Weighted clusters for the spin-1/2 ring-exchange model on a modulated simple cubic lattice, J = (0.6, 0.5, 0.5, 1), K = 0.3

Spins 1/2 sit on an infinite simple cubic lattice with a periodic pattern of couplings. Its 3D cell has four sites (A1, A2, B1, B2), and B1(−1,0,0) is B1 shifted by (−1,0,0) cells. Each cell's twelve bonds form four symmetry classes:
class 1, J₁ = 0.6: A1–A2 (making dimers)
class 2, J₂ = 0.5: A1–B1, A1–B1(−1,0,0), A1–B2(0,0,−1), A1–B2(−1,0,−1), A2–B1(0,1,0), A2–B1(−1,1,0), A2–B2, A2–B2(−1,0,0) (making sheets)
class 3, J₃ = 0.5: A1–A2(0,−1,−1) (making dimers)
class 4, J₄ = 1: B1–B2, B1–B2(0,−1,−1) (making chains)
H = Σ J Sᵢ·Sⱼ + K Σ R counts each bond once, with K = 0.3 and ħ = 1. Each cell has a term R on the rings A1–A2(0,−1,−1)–B1(−1,0,−1)–B2(−1,0,−1), A1–A2(0,−1,−1)–B1(0,0,−1)–B2(0,0,−1), A1–A2(0,−1,−1)–B2(−1,−1,−1)–B1(−1,0,0) and A1–A2(0,−1,−1)–B2(0,−1,−1)–B1. It is the cyclic permutation of the four spins plus its inverse. Bound the ground-state energy per site, e.

Bounds are rounded outwards (lower ones down, upper ones up). Unless stated otherwise, gaps and percentages come from the printed numbers.

Let c₁, c₂, c₃, c₄ be the means of ⟨S·S⟩ over each class and r that of ⟨R⟩ over the rings. Then e = 0.15 c₁ + c₂ + 0.125 c₃ + 0.5 c₄ + 0.3 r. One bond has S·S = −3/4, 1/4 at total spin 0, 1, with levels −0.45, 0.15 in class 1; −0.375, 0.125 in classes 2 and 3; −0.75, 0.25 in class 4. R lies between −2 and 2. Term by term, e ≥ −(1/4) × 0.45 − (9/4) × 0.375 − (1/2) × 0.75 − 0.6 > −1.9313.

Any state bounds e from above. These repeat a unit along the given cell vectors, perhaps with commuting or disjoint gates on top, so that interval arithmetic can evaluate them on the infinite lattice.
optimized unit | repeated by | e ≤
eight unentangled spins | (1,0,0) (0,1,1) (0,1,−1) | −0.4437
one 16-site cluster | (1,1,1) (1,−1,−1) (0,1,−1) | −0.5114
one 16-site cluster joined by four 4-site gates | (1,1,1) (1,−1,−1) (0,1,−1) | −0.5382

For Anderson's cluster bound, spread one cell's total couplings, 0.6 for c₁, 4 for c₂, 0.5 for c₃, 2 for c₄ and 1.2 for r, over the matching terms in a cluster, to make an operator W. Averaged over its symmetry copies, ⟨W⟩ = 4e in the ground state, so e ≥ λ/4 for its lowest eigenvalue λ. The weights can be tuned, and other terms added with weights that cancel over equivalent places, since neither changes that average. These are six of 46 clusters tried with tuned weights, each the best trade-off of bound and simplicity in its size range, except IV, picked as a weaker contrast:
I, a class-2 bond with four of its ten neighbours: A1, B1, A2(0,−1,−1), B2(0,−1,−1), A2, B2
II, a class-2 square with five of its 16 neighbours: A1, B1, A1(1,0,0), B2(0,0,−1), A2(0,−1,−1), B1(0,0,−1), B2(0,−1,−1), A2(1,−1,−1), A2
III, a class-2 square with seven of its 16 neighbours: A1, B1, A2(0,−1,0), B1(−1,0,0), A1(0,−1,0), B2(0,−1,−1), B2(−1,−1,−1), A2(0,−1,−1), A1(0,0,1), B2, B2(−1,0,0)
IV, a class-3 bond with its ten neighbours: A1, A2(0,−1,−1), A2, A1(0,−1,−1), B1, B1(−1,0,0), B1(0,0,−1), B2(0,0,−1), B1(−1,0,−1), B2(−1,0,−1), B2(0,−1,−1), B2(−1,−1,−1)
V, a class-2 square with nine of its 16 neighbours: A1, B1, A2(0,−1,0), B1(−1,0,0), A1(0,−1,0), B2(0,−1,−1), B2(−1,−1,−1), A2(0,−1,−1), A1(0,0,1), B2, B2(−1,0,0), A1(1,0,0), A1(−1,0,0)
VI, a class-2 square with twelve of its 16 neighbours: A1, B1, A2(0,−1,0), B1(−1,0,0), A1(0,0,1), A2(0,−1,−1), A2, A1(0,−1,0), B2, B2(−1,0,0), B2(0,−1,−1), B2(−1,−1,−1), A1(1,0,0), A1(−1,0,0), A2(1,−1,0), A2(−1,−1,0)

The table has certified lower bounds on e, with the number of free weights in brackets. The gap is from a row's best bound to the best trial state's energy, relative to 0.6132, that state's depth below the infinite-temperature energy 0.075.
cluster | sites | bonds by class | equal weights | tuned weights | added pair terms | added four-site terms | gap | seconds
I | 6 | 1+3+1+2 | −1.1299 | −1.0245 (3) | −1.0225 (5) | none free | 79% | <0.1
II | 9 | 1+8+2+2 | −0.9142 | −0.9105 (5) | −0.9047 (11) | −0.9036 (83) | 60% | 0.3
III | 11 | 1+10+2+4 | −0.8301 | −0.8004 (7) | −0.7919 (19) | not run | 41% | 0.5
IV | 12 | 2+8+1+4 | −0.8487 | none free | none free | none free | 51% | 0.1
V | 13 | 1+12+2+4 | −0.8168 | −0.7805 (8) | −0.7719 (23) | not run | 38% | 2
VI | 16 | 2+16+2+4 | −0.7932 | −0.7620 (3) | −0.7487 (12) | not run | 34% | 21
On VI, tuned weights close 12% of the gap from −0.7932 and added pair terms 5.2%. The 11 sites of III beat the 12 of IV by 0.0568.

Number the sites of VI from 1 to 16. Each row's terms share its weight evenly.
for | terms | equal weight | mean in a ground state of that W | tuned weight
c₁ | 1–7, 3–8 | 0.6 | −0.428 | 0.6
c₂ | 1–2, 1–4, 2–3, 3–4 | 1 | −0.121 | 2.1
c₂ | 2–13, 2–15, 4–14, 4–16 | 1 | −0.222 | 1.3
c₂ | 5–9, 5–10, 6–11, 6–12 | 1 | −0.329 | 0.2
c₂ | 7–9, 7–10, 8–11, 8–12 | 1 | −0.231 | 0.4
c₃ | 1–6, 3–5 | 0.5 | −0.117 | 0.5
c₄ | 2–9, 2–11, 4–10, 4–12 | 2 | −0.287 | 2
r | 1–6–11–2, 1–6–12–4, 5–3–2–9, 5–3–4–10 | 1.2 | −1.150 | 1.2
Equal weights let c₂ be −0.329 on 5–9 but −0.121 on the equivalent 1–2. Tuning gives these two terms the weights 0.050 and 0.53, and both means become −0.208 in a mixture of the tuned W's lowest states. For total Sᶻ = 0, 1, 2, 3, 4, W's lowest levels are −3.0484, −3.0484, −3.0484, −2.9640, −2.8367, and no other sector goes below the least of them. With these rounded weights, interval Cholesky factorization proves W ≥ −3.0485, so e ≥ −0.7622. The table's −0.7620 comes from a separate certificate, with the weights tuned to seven decimals.

That optimum still tells apart operators that the lattice makes equivalent. Added terms equalize the sets (a), (b) and (c) in turn, each the best of up to four tried, using five of the nine further free weights.
set | added terms | mean just before its turn | weight
(a) | S·S on 1–3 | 0.075 | −0.14
(a) | S·S on 5–7, 6–8 | 0.108 | −0.04
(a) | S·S on 13–15, 14–16 | 0.250 | 0.18
(b) | S·S on 2–4 | 0.060 | −0.31
(b) | S·S on 9–10, 11–12 | 0.125 | 0.31
(c) | S·S on 1–9, 1–10, 3–11, 3–12 | 0.082 | −0.21
(c) | S·S on 2–7, 2–8, 4–7, 4–8 | 0.089 | 0.1
(c) | S·S on 9–13, 10–14, 11–15, 12–16 | 0.134 | 0.11
The eight earlier weights are now 0.6, 1.96, 1.58, 0.13, 0.33, 0.5, 2, 1.2. With this rounding, W ≥ −2.9997, so e ≥ −0.7500, a gain of 0.0122. With unrounded weights, the three steps bring 55%, 38% and 7% of the gain. The table's −0.7487 comes from a separate certificate, with all twelve free weights tuned to seven decimals.

The best lower bound is the table's entry for VI with added pair terms, whose certificate isn't printed. So −0.7487 ≤ e ≤ −0.5382, which is 0.0945 to 0.3050 below the unentangled state's −0.4437. Diagonalizing 16 sites with periods (1,1,1) (1,−1,−1) (0,1,−1) gives an uncertified −0.6617.
uncertified mean | optimum of cluster VI | best trial state | difference × coefficient in e
c₁ | −0.3623 | −0.3897 | −0.0041
c₂ | −0.2014 | −0.2289 | −0.0275
c₃ | −0.2143 | −0.1686 | 0.0057
c₄ | −0.2570 | −0.3549 | −0.0490
r | −1.1256 | −0.1748 | 0.2852
The last column adds up to 0.2103, which differs from cluster VI's gap of 0.2105 owing to rounding.

Retuning cluster V, without added terms, at other values of K gives these bounds, beside some of its uncertified means:
K | e ≥ | r
−0.3 | −0.8248 | 0.95
−0.1 | −0.6614 | 0.63
0.1 | −0.6168 | −0.34
0.5 | −1.0406 | −1.45
0.7 | −1.3439 | −1.56
1.1 | −1.9751 | −1.59
Used as a trial state at another K, the original ground state has energy e + (r)(K − 0.3), which can't be below that row's bound. Since e ≤ −0.5382, K = 1.1 gives r ≥ (−1.9751 + 0.5382)/0.8 ≥ −1.797 and K = −0.1 gives r ≤ (−0.6614 + 0.5382)/(−0.4) ≤ 0.308.